Order of two Bloch levels at Γ in a hexagonal lattice with space group P6/mcc

A particle in the infinite continuum has H = −∇² + V, with

V = −0.4 C₁ + 0.4 C₂ − 0.2 C₃
C₁ = cos x + cos y + cos(x − y)
C₂ = [cos x + cos y + cos(x − y)] cos 2z
C₃ = [cos(3x − 2y) − cos(3x − y) − cos(2x − 3y) + cos(2x + y) + cos(x − 3y) − cos(x + 2y)] cos z

The coordinates are the phases bᵢ·r of the cell's reciprocal basis, so ∇² = ∂x² + ∂x∂y + ∂y² + 0.5∂z², with energies in units of ħ²b₁²/2m. Reciprocal vectors G = (h, j, l) have integer entries, and |G|² = h² + hj + j² + 0.5l².

At Bloch vector k = (0, 0, 0), sector A is odd under (x, y, z) → (−x, −x + y, z + π), (−x + y, y, z + π) and (−y, −x, −z + π). Sector B is odd under (−x, −x + y, z + π), (−y, −x, z + π) and (x, y, −z). Bound their lowest levels, E_A and E_B, and Δ = E_B − E_A.

Bounds are rounded outwards (lower ones down, upper ones up). Percentages, and bounds on Δ for this V, come from the printed numbers.

Term by term V ≥ −(0.4×3 + 0.4×3 + 0.2×6) = −3.6, and subdividing the cell proves V ≥ v = −2.41.

Sector A has symmetrized waves of kinetic energy 0.5, 1.5, 3.5, …, of which twelve are needed.

function | kinetic energy t | mean square
f₁ = cos z | 0.5 | 1/2
f₂ = [cos x + cos y + cos(x − y)] cos z | 1.5 | 3/4
f₃ = [cos(2x − y) + cos(x − 2y) + cos(x + y)] cos z | 3.5 | 3/4
f₄ = [cos 2x + cos 2y + cos(2x − 2y)] cos z | 4.5 | 3/4
f₅ = cos 3z | 4.5 | 1/2
f₆ = [cos x + cos y + cos(x − y)] cos 3z | 5.5 | 3/4
f₇ = cos(3x − 2y) − cos(3x − y) − cos(2x − 3y) + cos(2x + y) + cos(x − 3y) − cos(x + 2y) | 7 | 3
f₈ = [cos(2x − y) + cos(x − 2y) + cos(x + y)] cos 3z | 7.5 | 3/4
f₉ = [cos 2x + cos 2y + cos(2x − 2y)] cos 3z | 8.5 | 3/4
f₁₀ = [cos(3x − 2y) − cos(3x − y) − cos(2x − 3y) + cos(2x + y) + cos(x − 3y) − cos(x + 2y)] cos 2z | 9 | 3/2
f₁₁ = cos(4x − 3y) − cos(4x − y) − cos(3x − 4y) + cos(3x + y) + cos(x − 4y) − cos(x + 3y) | 13 | 3
f₁₂ = [cos(4x − 3y) − cos(4x − y) − cos(3x − 4y) + cos(3x + y) + cos(x − 4y) − cos(x + 3y)] cos 2z | 15 | 3/2

C₁f₁ = f₂
C₂f₁ = (1/2) f₂ + (1/2) f₆
C₃f₁ = (1/2) f₇ + (1/2) f₁₀
Vf₁ = −0.2 f₂ + 0.2 f₆ − 0.1 f₇ − 0.1 f₁₀
C₁f₂ = (3/2) f₁ + f₂ + f₃ + (1/2) f₄
C₂f₂ = (3/4) f₁ + (1/2) f₂ + (1/2) f₃ + (1/4) f₄ + (3/4) f₅ + (1/2) f₆ + (1/2) f₈ + (1/4) f₉
C₃f₂ = −(1/4) f₇ − (1/4) f₁₀ + (1/4) f₁₁ + (1/4) f₁₂
Vf₂ = −0.3 f₁ − 0.2 f₂ − 0.2 f₃ − 0.1 f₄ + 0.3 f₅ + 0.2 f₆ + 0.05 f₇ + 0.2 f₈ + 0.1 f₉ + 0.05 f₁₀ − 0.05 f₁₁ − 0.05 f₁₂

So f₁ has energy θ = 0.5, and squared couplings (after normalization) w₂ = 0.2²×(3/2) = 0.06, w₆ = 0.2²×(3/2) = 0.06, w₇ = 0.1²×6 = 0.06 and w₁₀ = 0.1²×3 = 0.03. Orthogonal to f₁ and f₂, H ≥ t + v ≥ 3.5 − 2.41 = 1.09. So E = 0.37 is a lower bound if the Schur complement of H − E on f₁ and f₂ is nonnegative. Each other function lowers that by at most the product of its couplings over t + v − E, which leaves 1/2 × [[a, b], [b, c]], with
a = 0.13 − 0.06/2.72 − 0.06/4.22 − 0.03/6.22 ≥ 0.088
c = 1.395 − 0.06/0.72 − 0.105/1.72 − 0.06/2.72 − 0.015/4.22 − 0.06/4.72 − 0.015/5.72 − 0.0075/6.22 − 0.015/10.22 − 0.0075/12.22 ≥ 1.206
|b| = |−0.3 − 0.06/2.72 + 0.03/4.22 + 0.015/6.22| ≤ 0.313
As a > 0 and ac ≥ b², E_A ≥ 0.37. From above, f₁ + u f₂ has energy (0.5 − 0.6 u + 1.95 u²)/(1 + 1.5 u²), and u = 0.23 gives E_A ≤ 0.44.

Sector B starts at t = 0.5, 1.5, 3.5, …, of which ten are needed.

function | t | mean square
g₁ = sin z | 0.5 | 1/2
g₂ = [cos x + cos y + cos(x − y)] sin z | 1.5 | 3/4
g₃ = [cos(2x − y) + cos(x − 2y) + cos(x + y)] sin z | 3.5 | 3/4
g₄ = [cos 2x + cos 2y + cos(2x − 2y)] sin z | 4.5 | 3/4
g₅ = sin 3z | 4.5 | 1/2
g₆ = [cos x + cos y + cos(x − y)] sin 3z | 5.5 | 3/4
g₇ = [cos(2x − y) + cos(x − 2y) + cos(x + y)] sin 3z | 7.5 | 3/4
g₈ = [cos 2x + cos 2y + cos(2x − 2y)] sin 3z | 8.5 | 3/4
g₉ = [cos(3x − 2y) − cos(3x − y) − cos(2x − 3y) + cos(2x + y) + cos(x − 3y) − cos(x + 2y)] sin 2z | 9 | 3/2
g₁₀ = [cos(4x − 3y) − cos(4x − y) − cos(3x − 4y) + cos(3x + y) + cos(x − 4y) − cos(x + 3y)] sin 2z | 15 | 3/2

C₁g₁ = g₂
C₂g₁ = −(1/2) g₂ + (1/2) g₆
C₃g₁ = (1/2) g₉
Vg₁ = −0.6 g₂ + 0.2 g₆ − 0.1 g₉
C₁g₂ = (3/2) g₁ + g₂ + g₃ + (1/2) g₄
C₂g₂ = −(3/4) g₁ − (1/2) g₂ − (1/2) g₃ − (1/4) g₄ + (3/4) g₅ + (1/2) g₆ + (1/2) g₇ + (1/4) g₈
C₃g₂ = −(1/4) g₉ + (1/4) g₁₀
Vg₂ = −0.9 g₁ − 0.6 g₂ − 0.6 g₃ − 0.3 g₄ + 0.3 g₅ + 0.2 g₆ + 0.2 g₇ + 0.1 g₈ + 0.05 g₉ − 0.05 g₁₀

Here θ = 0.5, and w₂ = 0.6²×(3/2) = 0.54, w₆ = 0.2²×(3/2) = 0.06 and w₉ = 0.1²×3 = 0.03. Keeping g₁ and g₂, with E = −0.24 below 3.5 − 2.41:
a = 0.74 − 0.06/3.33 − 0.03/6.83 ≥ 0.717
c = 1.71 − 0.54/1.33 − 0.225/2.33 − 0.06/3.33 − 0.06/5.33 − 0.015/6.33 − 0.0075/6.83 − 0.0075/12.83 ≥ 1.174
|b| = |−0.9 − 0.06/3.33 + 0.015/6.83| ≤ 0.916
As a > 0 and ac ≥ b², E_B ≥ −0.24. From above, g₁ + u g₂ has energy (0.5 − 1.8 u + 1.35 u²)/(1 + 1.5 u²), and u = 0.62 gives E_B ≤ −0.06.

So far −0.68 ≤ Δ ≤ −0.43, which already puts B lower. Now let P project on a sector's n functions of least kinetic energy, listed above or not. Ritz's upper bound ignores the rest. Schur's lower bound keeps the couplings to them, but lowers V to −2.41 among them. Aronszajn's lowers W = V + 2.41 ≥ 0 to WP(PWP)⁻¹PW, and also bounds the second level, which Temple's inequality needs.

sector | n | Ritz (upper) | Schur | Aronszajn | Temple | (upper − best lower)/splitting | time
A | 1 | 0.50 | −0.96 | −0.93 | no bound | 260% | 6 ms
A | 3 | 0.430 | 0.379 | 0.381 | 0.232 | 8.9% | 4 ms
A | 7 | 0.4025 | 0.3967 | 0.3968 | 0.3650 | 1.0% | 4 ms
A | 16 | 0.398442 | 0.398341 | 0.398343 | 0.397110 | 0.018% | 5 ms
A | 36 | 0.3983569 | 0.3983545 | 0.3983545 | 0.3982957 | 0.00044% | 9 ms
B | 1 | 0.50 | −1.23 | −1.04 | −1.49 | 280% | 4 ms
B | 3 | −0.099 | −0.183 | −0.172 | −0.277 | 13% | 5 ms
B | 8 | −0.1488 | −0.1522 | −0.1520 | −0.1646 | 0.58% | 4 ms
B | 19 | −0.151266 | −0.151309 | −0.151308 | −0.151677 | 0.0076% | 6 ms
B | 43 | −0.15130341 | −0.15130351 | −0.15130351 | −0.15130527 | 1.8×10⁻⁵% | 10 ms

Hence −0.54966041 ≤ Δ ≤ −0.54965791, and B is lower. Among all the levels at this k (uncertified), E_A is band 3 and E_B is band 2.

First-order perturbation theory gives Δ = 0, missing the splitting. Second order gives 0.5 − 0.06/1 − 0.06/5 − 0.06/6.5 − 0.03/8.5 ≈ 0.4152 for A, which is provably too high, by about 3.1% of |Δ|. For B it gives 0.5 − 0.54/1 − 0.06/5 − 0.03/8.5 ≈ −0.0555, which is provably too high, by about 17% of |Δ|.

With λV in place of V, the two unrounded second-order sums predict Δ ≈ −0.4708 λ².

λ | predicted | certified Δ
−1 | −0.471 | [−0.244, −0.243]
0.25 | −0.0294 | [−0.0342, −0.0341]
0.5 | −0.118 | [−0.147, −0.146]
1 | −0.471 | [−0.550, −0.549]
2 | −1.88 | [−1.54, −1.53]
4 | −7.53 | [−3.19, −3.18]